The best order of 7 unequal ions in a quartic well

7 classical particles move on the x axis: 5 of kind A (charge q = 1, trap energy 0.25x⁴) and 2 of kind B (charge q = 3, trap energy 0.75x⁴). A pair at distance r adds qq′/r. Find the order in the ground state, and enclose its energy E₀.

Bounds, including the cost of other orders, are rounded outwards (lower ones down, upper ones up), and the closest rival's energy down and its slack up. Percentages come from the printed bounds.

In a fixed order each pair energy is convex in x′ − x, so it lies above its tangent at trial positions, a constant force qq′/r². The particles then decouple. With G the net force on one from the others, minimizing qx⁴/4 − Gx gives E ≥ E_trial − Σ [qx⁴/4 − Gx + ¾(G⁴/q)^(1/3)] for that whole order. Take ABAAABA at −1.92, −1.2, −0.49, 0, 0.49, 1.2, 1.92. For each later particle, a row gives the distance, the pair energy and the force on that particle.
A₁ | 0.72, 4.167, 5.787 | 1.43, 0.699, 0.489 | 1.92, 0.521, 0.271 | 2.41, 0.415, 0.172 | 3.12, 0.962, 0.308 | 3.84, 0.26, 0.068
B₂ | 0.71, 4.225, 5.951 | 1.2, 2.5, 2.083 | 1.69, 1.775, 1.05 | 2.4, 3.75, 1.563 | 3.12, 0.962, 0.308
A₃ | 0.49, 2.041, 4.165 | 0.98, 1.02, 1.041 | 1.69, 1.775, 1.05 | 2.41, 0.415, 0.172
A₄ | 0.49, 2.041, 4.165 | 1.2, 2.5, 2.083 | 1.92, 0.521, 0.271
A₅ | 0.71, 4.225, 5.951 | 1.43, 0.699, 0.489
B₆ | 0.72, 4.167, 5.787
particle | G | qx³ | slack
A₁ | −7.095 | −7.078 | 1.3×10⁻⁵
B₂ | −5.168 | −5.184 | 9.9×10⁻⁶
A₃ | 0.012 | −0.118 | 0.022
A₄ | 0 | 0 | 0
A₅ | −0.012 | 0.118 | 0.022
B₆ | 5.168 | 5.184 | 9.9×10⁻⁶
A₇ | 7.095 | 7.078 | 1.3×10⁻⁵
The rows' pair energies sum to 7.024 + 13.212 + 5.251 + 5.062 + 4.924 + 4.167, and the trap adds 9.934. The minimum for ABAAABA is therefore in [49.529, 49.575].

trial for ABAAABA | lower | upper | gap/E₀
equal spacing 0.6 from −1.8, matched to the equilibrium | 32 | 51 | 38%
equilibrium rounded to 0.1 | 48.63 | 49.60 | 2.0%
equilibrium rounded to 0.01 | 49.529 | 49.575 | 0.093%
equilibrium rounded to 0.001 | 49.57297 | 49.57353 | 0.0011%

The closest rival, AABAABA, taken at −1.952, −1.475, −0.788, −0.043, 0.462, 1.187, 1.913, has the unbalanced forces 0.011, −0.017, −0.005, 0.002, −0.002, 0.016, −0.007, so it can't go below its energy less its slack, 49.764 − 0.001 = 49.763. Certifying all 12 orders (up to reflection) at their equilibria, in interval arithmetic, took 0.02 s.
rank | order | spacings | E, at least
1 | ABAAABA | 0.72, 0.71, 0.49, 0.49, 0.71, 0.72 | 49.57351
2 | AABAABA | 0.48, 0.69, 0.75, 0.51, 0.73, 0.73 | 49.764
3 | ABAAAAB | 0.72, 0.70, 0.48, 0.47, 0.46, 0.69 | 49.824
4 | AABAAAB | 0.47, 0.68, 0.73, 0.49, 0.47, 0.69 | 49.986
5 | AABABAA | 0.48, 0.69, 0.77, 0.77, 0.69, 0.48 | 50.001
6 | AAABABA | 0.47, 0.45, 0.70, 0.77, 0.75, 0.73 | 50.073
7 | BAAAAAB | 0.68, 0.46, 0.46, 0.46, 0.46, 0.68 | 50.100
8 | AAABAAB | 0.46, 0.45, 0.69, 0.74, 0.49, 0.70 | 50.255
9 | AAAABBA | 0.46, 0.44, 0.46, 0.74, 1.03, 0.73 | 50.316
10 | AAAABAB | 0.46, 0.44, 0.46, 0.72, 0.74, 0.72 | 50.397
11 | AAAAABB | 0.46, 0.43, 0.45, 0.47, 0.74, 0.99 | 50.414
12 | AAABBAA | 0.47, 0.46, 0.71, 1.08, 0.70, 0.48 | 50.419
The first equilibrium's energy is at most 49.57352. So 49.57351 ≤ E₀ ≤ 49.57352, and the ground state is ABAAABA. Any inequivalent order costs at least 0.19 more, about 0.38% of E₀.